Li²⁺ in a spherical cavity with a Neumann wall: local-energy bounds

In atomic units, H = −½∇² − 3/r acts in the 3D continuum region r < 1, with ∂ψ/∂r = 0 at r = 1. Bound E, the second level with ℓ = 0, from both sides. Levels are counted within that sector.

Bounds are rounded outwards (lower ones down, upper ones up). Gaps come from the printed numbers.

Put r = x and write the radial function as f(x). On 0 < x < 1,
  Hf = [−x f″ − 2f′ − 6f]/(2x).
The boundary condition is f′(1) = 0. Any such f with one simple node and a bounded local energy e = Hf/f is the second eigenfunction of H − e, with eigenvalue 0, so E lies between the extremes of e. The node is put at x = 11/19. For e to stay finite, f needs f′(0) = −3f(0) (the cusp) and f″(11/19) = −(38/11)f′(11/19).

Degree 4 allows:
  f = (11 − 19x)(110231 − 140294x + 57911x² − 7752x³) = 1212541 − 3637623x + 3302607x² − 1185581x³ + 147288x⁴,
  f′ = −3637623 + 6605214x − 3556743x² + 589152x³,
  f″ = 6605214 − 7113486x + 1767456x²,
  2x·Hf = 2010096x − 5588670x² + 4167726x³ − 883728x⁴,
  e = (91368 − 96213x + 23256x²)/(110231 − 140294x + 57911x² − 7752x³).
Expand both polynomials in x^j(1 − x)^(3 − j):
j | numerator | denominator | ratio
0 | 91368 | 110231 | 0.829
1 | 177891 | 190399 | 0.934
2 | 104934 | 108016 | 0.971
3 | 18411 | 20096 | 0.916
The denominators are positive, so f has no other zero and e is a weighted mean of the ratios. Rows 0 and 2, rounded outwards, prove 0.828 ≤ E ≤ 0.972. Subdivision sharpens that to 0.828 ≤ E ≤ 0.942, with e least at x = 0.

The next level in the sector is Δ ≈ 18.6 higher. Polynomials that share a numerical solution's node, near x = 0.5779, are fitted to flatten e about its energy. Checked exactly, they give:
degree | lower | upper | gap/Δ | seconds
6 | 0.90462 | 0.90483 | 1.1e-5 | 0.01
8 | 0.9047611 | 0.9047624 | 7.0e-8 | 0.02

At E ≈ 0.9048 the eigenfunction's series begins 1 − 3x + 2.70x² − 0.897x³ + 0.0249x⁴, and f/1212541 begins 1 − 3x + 2.72x² − 0.978x³ + 0.121x⁴. The printed f of degree 4 has ⟨r⟩ ≈ 0.5733, against 0.5748 for the eigenfunction (both uncertified). Its bounds are 0.0061 Δ apart, while its mean energy is only 3.8e-6 Δ below E (from unrounded values). With the node held at 11/19, the fit of degree 8 gives only 0.869 ≤ E ≤ 0.943, a gap of 0.0040 Δ.

Local-energy bounds on the lowest level at four values of ℓ:
ℓ | lower | upper
0 | −5.483 | −5.482
1 | −1.872 | −1.871
2 | 1.832 | 1.833
3 | 6.575 | 6.576
So E lies above the lowest levels of ℓ = 0 and 1, and below every level of ℓ = 2 and 3.